Weighted clusters for the spin-1/2 Heisenberg model on a modulated square lattice, J = (0.5, 1, −1)

Spins 1/2 sit on an infinite square lattice with a periodic pattern of couplings. Its 2D cell has two sites (A, B), and A(1,0) is A shifted by (1,0) cells. Each cell's four bonds form three symmetry classes:
class 1, J₁ = 0.5: A–A(1,0) (making chains)
class 2, J₂ = 1: B–B(1,0) (making chains)
class 3, J₃ = −1: A–B, A–B(0,1) (making chains)
H = Σ J Sᵢ·Sⱼ counts each bond once, with ħ = 1. Bound the ground-state energy per site, e.

Bounds are rounded outwards (lower ones down, upper ones up). Unless stated otherwise, gaps and percentages come from the printed numbers.

Let c₁, c₂, c₃ be the means of ⟨S·S⟩ over each class. Then e = 0.25 c₁ + 0.5 c₂ − c₃. Adding angular momenta shows −c₃ ≥ −1/4 on a bond, 2c₁ ≥ −1 on a two-arm star (A, A(1,0), A(−1,0)) and 2c₂ ≥ −1 on a two-arm star (B, B(1,0), B(−1,0)). Multiplying by 1, 0.125 and 0.25 and summing gives e ≥ −0.6250.

Any state bounds e from above. These repeat a unit along the given cell vectors, perhaps with commuting or disjoint gates on top, so that interval arithmetic can evaluate them on the infinite lattice.
optimized unit | repeated by | e ≤
four unentangled spins | (2,0) (0,1) | −0.4375 + 10⁻⁶
four spins with 8 commuting gates exp(−iθSᶻSᶻ), one a bond, in local axes | (2,0) (0,1) | −0.4882
one 16-site and one 4-site cluster | (4,−1) (2,2) | −0.4860
one 16-site cluster joined by four 4-site gates | (4,0) (0,2) | −0.4967

For Anderson's cluster bound, spread one cell's total couplings, 0.5 for c₁, 1 for c₂ and −2 for c₃, over the matching terms in a cluster, to make an operator W. Averaged over its symmetry copies, ⟨W⟩ = 2e in the ground state, so e ≥ λ/2 for its lowest eigenvalue λ. The weights can be tuned, and other terms added with weights that cancel over equivalent places, since neither changes that average. These are six of 44 clusters tried with tuned weights, each the best trade-off of bound and simplicity in its size range, except V, picked as a weaker contrast:
I, a class-3 bond with four of its six neighbours: A, B, A(1,0), A(−1,0), B(1,0), B(−1,0)
II, a class-3 bond with four of its six neighbours and two further sites: A, B, A(1,0), A(−1,0), B(1,0), B(−1,0), A(1,−1), A(−1,−1)
III, a class-2 bond with its six neighbours and three further sites: B, B(1,0), B(−1,0), A, A(0,−1), B(2,0), A(1,0), A(1,−1), A(−1,0), A(−1,−1), B(3,0)
IV, B with its four neighbours and eight further sites: B, A, A(0,−1), B(1,0), B(−1,0), B(2,0), B(−2,0), B(3,0), B(−3,0), A(1,0), A(−1,0), A(1,−1), A(−1,−1)
V, A with its four neighbours and eight further sites: A, A(1,0), A(−1,0), B, B(0,1), B(1,0), B(−1,0), B(1,1), B(−1,1), A(1,1), A(1,−1), A(−1,1), A(−1,−1)
VI, a class-2 bond with its six neighbours and eight further sites: B, B(1,0), B(−1,0), B(2,0), B(−2,0), B(3,0), B(−3,0), B(4,0), A, A(1,0), A(0,−1), A(1,−1), A(−1,0), A(2,0), A(−1,−1), A(2,−1)

The table has certified lower bounds on e, with the number of free weights in brackets. The gap is from a row's best bound to the best trial state's energy, relative to that energy's magnitude, 0.4967.
cluster | sites | bonds by class | equal weights | tuned weights | added pair terms | added four-site terms | gap | seconds
I | 6 | 2+2+3 | −0.5639 | −0.5594 (1) | −0.5547 (2) | none free | 12% | <0.1
II | 8 | 2+2+5 | −0.5569 | −0.5483 (2) | −0.5360 (6) | −0.5348 (30) | 7.7% | 0.3
III | 11 | 4+4+6 | −0.5517 | −0.5340 (6) | −0.5271 (20) | not run | 6.1% | 0.7
IV | 13 | 4+6+6 | −0.5534 | −0.5309 (3) | −0.5249 (13) | not run | 5.7% | 1
V | 13 | 2+4+10 | −0.5509 | −0.5369 (2) | −0.5256 (7) | not run | 5.8% | 0.9
VI | 16 | 6+7+8 | −0.5532 | −0.5280 (5) | −0.5245 (22) | not run | 5.6% | 21
On VI, tuned weights close 45% of the gap from −0.5532 and added pair terms 6.2%.

Number the sites of IV from 1 to 13. Each row's terms share its weight evenly.
for | terms | equal weight | mean in a ground state of that W | tuned weight
c₁ | 2–10, 2–11, 3–12, 3–13 | 0.5 | −0.423 | 0.5
c₂ | 1–4, 1–5 | 1/3 | −0.377 | 0.68
c₂ | 4–6, 5–7 | 1/3 | −0.259 | 0.25
c₂ | 6–8, 7–9 | 1/3 | −0.651 | 0.07
c₃ | 1–2, 1–3 | −2/3 | 0.230 | −1.57
c₃ | 4–10, 4–12, 5–11, 5–13 | −4/3 | 0.235 | −0.43
Equal weights let c₂ be −0.651 on 6–8 but −0.259 on the equivalent 4–6. Tuning gives these two terms the weights 0.035 and 0.13, and both means become −0.399 in a mixture of the tuned W's lowest states. For total Sᶻ = 1/2, 3/2, 5/2, 7/2, 9/2, W's lowest levels are −1.0617, −1.0617, −1.0000, −0.9073, −0.7338, and no other sector goes below the least of them. With these rounded weights, interval Cholesky factorization proves W ≥ −1.0618, so e ≥ −0.5309.

That optimum still tells apart operators that the lattice makes equivalent. Added terms equalize the sets (a), (b) and (c) in turn, each the best of up to four tried, using five of the ten further free weights.
set | added terms | mean just before its turn | weight
(a) | S·S on 2–6, 2–7, 3–6, 3–7 | 0.204 | −0.432
(a) | S·S on 4–11, 4–13, 5–10, 5–12 | 0.222 | 0.43
(a) | S·S on 8–10, 8–12, 9–11, 9–13 | 0.207 | 0.002
(b) | S·S on 2–3 | 0.219 | −0.271
(b) | S·S on 10–12, 11–13 | 0.234 | 0.271
(c) | S·S on 1–10, 1–11, 1–12, 1–13 | −0.269 | 0.124
(c) | S·S on 2–4, 2–5, 3–4, 3–5 | −0.278 | 0.051
(c) | S·S on 6–10, 6–12, 7–11, 7–13 | −0.293 | −0.175
The six earlier weights are now 0.5, 0.624, 0.28, 0.096, −0.688, −1.312. With this rounding, W ≥ −1.0531, so e ≥ −0.5266, a gain of 0.0043. With unrounded weights, the three steps bring 54%, 23% and 23% of the gain. The table's −0.5249 comes from a separate certificate, with all 13 free weights tuned to seven decimals.

The best lower bound is the table's entry for VI with added pair terms, whose certificate isn't printed. So −0.5245 ≤ e ≤ −0.4967, which is 0.0592 to 0.0870 below the unentangled state's −0.4375. Quantum Monte Carlo on 960 sites at temperature 1/40 gives an uncertified −0.5058 ± 0.0001, 67% of the way from the lower bound to the upper.
uncertified mean | optimum of cluster VI | best trial state | difference × coefficient in e
c₁ | −0.3964 | −0.3522 | 0.0111
c₂ | −0.3954 | −0.3808 | 0.0073
c₃ | 0.2276 | 0.2183 | 0.0093
The last column adds up to 0.0277, which differs from cluster VI's gap of 0.0278 owing to rounding.

Retuning cluster IV, without added terms, at other values of J₃ gives these bounds, beside its uncertified means:
J₃ | e ≥ | c₁ | c₂ | c₃
−1.75 | −0.7079 | −0.38 | −0.38 | 0.24
−1.5 | −0.6480 | −0.39 | −0.38 | 0.24
−1.25 | −0.5888 | −0.40 | −0.39 | 0.23
−0.75 | −0.4750 | −0.43 | −0.41 | 0.22
−0.5 | −0.4227 | −0.45 | −0.42 | 0.20
0 | −0.3532 | −0.50 | −0.46 | 0.00
Used as a trial state at another J₃, the original ground state has energy e + (c₃)(J₃ + 1), which can't be below that row's bound. Since e ≤ −0.4967, J₃ = −0.5 gives c₃ ≥ (−0.4227 + 0.4967)/0.5 ≥ 0.148.